A bulk donor with spin–orbit coupling along one axis, in a Zeeman field

In effective atomic units, H = ½p² + 0.6σ_yp_z − 0.05σ_z − 1/r, with Pauli matrices σ. Enclose E, the lowest level with L_z = m = 1 and odd parity under z → −z combined with σ_z, in the 3D continuum.

Bounds, including intermediate ones, are rounded outwards (lower ones down, upper ones up). Gaps and percentages come from the printed numbers.

Without the attraction, H₀ has the lowest band ½p² − √((0.6p_z)² + 0.05²). At its minimum the spin makes an angle with the field whose cosine is 5/36, and the energy is E₀ = −0.6²/2 − 0.05²/0.72 ≈ −0.18347.

Absorbing the coupling into a matrix gauge field costs at most 0.36/2, so the diamagnetic inequality at m = 1 gives E ≥ −0.125 − 0.18 − 0.05 = −0.355. Giving 0.225p² to the attraction puts its lowest level in this sector, n = 2, at −0.125/0.45. Then the band of H₀ − 0.225p² starts at −0.6²/1.1 − 0.55·0.05²/0.72 ≥ −0.3292. Together, E ≥ −0.6070. From above, the trial function r e^(−λr) with nℓ, spin = 2p, ↓ has ⟨H⟩ = 0.5λ² − 0.5λ + 0.05, and λ = 0.5 gives E ≤ −0.075.

To prove E ≥ ε, show that H − ε has no negative eigenvalue. For a share t of the kinetic energy, write H − ε = [t(p² + λ²)/2 − 1/r] + W. The bracket is diagonal in the Sturmians, which are Coulomb functions with the common exponent λ and ⟨1/r⟩ = 1. Its entries are tλn − 1, with n = radial nodes + ℓ + 1, so only the first few are negative. If W ≥ 0, then W ≥ WP(PWP)⁻¹PW for any projector P (Aronszajn), and with P on a few Sturmians that leaves a finite matrix. For one function φ, with w = ⟨s, Wφ⟩ on each Sturmian s, the determinant changes sign, so that one negative eigenvalue is lifted, if ⟨φ, Wφ⟩ + Σw²/(tλn − 1) < 0. Sturmians left out of a table have w = 0.

Take t = 0.36, λ = 1 and ε = −0.47. Then the band of H₀ − 0.18p² starts at −0.6²/1.28 − 0.64·0.05²/0.72 ≥ −0.28348. That is at least ε + tλ²/2 = −0.29, so W ≥ 0. For the single Sturmian φ with nℓ, spin = 2p, ↓,
  Wφ = [1.28/r − 0.03 + 0.6σ_yp_z − 0.05σ_z]φ.
The table has each operator's element between s and φ at λ = 1. By scaling, w is their sum with the weights −0.03, 0.6 and −0.05, plus 1.28 for s = φ.
s (nℓ, spin) | overlap | σ_yp_z | σ_z | w | tλn − 1 | w²/(tλn − 1)
2p, ↓ | 2 | 0 | −2 | 1.320 | −0.28 | −6.223
3p, ↓ | −1 | 0 | 1 | −0.02000 | 0.08 | 0.0050
3d, ↑ | 0 | 1 | 0 | 0.6000 | 0.08 | 4.500
The last column and ⟨φ, Wφ⟩ = 1.320 add up to −0.40 < 0. That lifts the bracket's only negative entry, so E ≥ −0.47.

Now P takes all Sturmians with n ≤ N. The upper bound is Rayleigh–Ritz's in the same shells, with its own λ, and both are checked in interval arithmetic.
N | functions | λ | t | lower | upper | gap/binding | seconds, given λ
2 | 1 | 1 | 0.36 | −0.47 | −0.07 | 3.3 | 0.01
3 | 3 | 0.9 | 0.32 | −0.402 | −0.219 | 1.5 | 0.009
4 | 6 | 0.85 | 0.28 | −0.357 | −0.270 | 0.71 | 0.009
6 | 15 | 0.85 | 0.226 | −0.317 | −0.2995 | 0.14 | 0.01
8 | 28 | 0.85 | 0.21 | −0.3071 | −0.30474 | 0.019 | 0.01
11 | 55 | 0.85 | 0.208 | −0.305681 | −0.305600 | 6.6e-4 | 0.02
15 | 105 | 0.85 | 0.208 | −0.30563874 | −0.30563813 | 5.0e-6 | 0.03
21 | 210 | 0.85 | 0.2 | −0.30563845833 | −0.30563845803 | 2.5e-9 | 0.05
With E₀ = −1321/7200, the binding energy obeys 0.12216623580 ≤ E₀ − E ≤ 0.12216623611, and relative gaps use its lower end. The earlier lower bounds fall short of the best upper one by 40% (diamagnetic inequality), 247% (shared kinetic energy) and 135% (one-function projection).

Perturbation theory from −1/8 adds 0.05 at first order, and −0.18 (ℓ = 2) at second order. Its total, −0.2550, is above the best upper bound by 41% of the binding energy.

Keeping only the lowest angular momenta, at N = 11 and the same λ, with t searched afresh:
max ℓ | its weight in ψ at N = 21 (uncertified) | lower | upper
1 | 0.1858 | −0.47 | −0.07
2 | 0.3763 | −0.398 | −0.222
3 | 0.2087 | −0.354 | −0.272
4 | 0.1418 | −0.333 | −0.292
5 | 0.0507 | −0.317 | −0.3004

The best Ritz function's moments (uncertified), with the first trial's in brackets, are ⟨1/r⟩ ≈ 0.239 (0.250), ⟨r⟩ ≈ 5.18 (5.00), ⟨σ_yp_z⟩ ≈ −0.605 (0) and ⟨σ_z⟩ ≈ 0.0929 (−1.00).

Varying a factor on the coupling:
factor | E₀ | binding at least | at most
0.3 | −0.05 | 0.08018 | 0.08019
0.7 | −0.09529 | 0.11649 | 0.11650
1 | −0.1835 | 0.12216 | 0.12217
1.4 | −0.3546 | 0.12426 | 0.12427

The sector's lowest level of H + gσ_z is concave in g, and its slope is the mean ⟨σ_z⟩. So the chords between lower bounds at ±g and E ≤ −0.30563845803 enclose that mean.
g | lower at g | lower at −g | mean ≥ | ≤
0.01 | −0.30486706547 | −0.30672466279 | 0.077 | 0.109
0.002 | −0.30545888057 | −0.30583062868 | 0.0897 | 0.0961
0.0002 | −0.30561993342 | −0.30565710917 | 0.09262 | 0.09326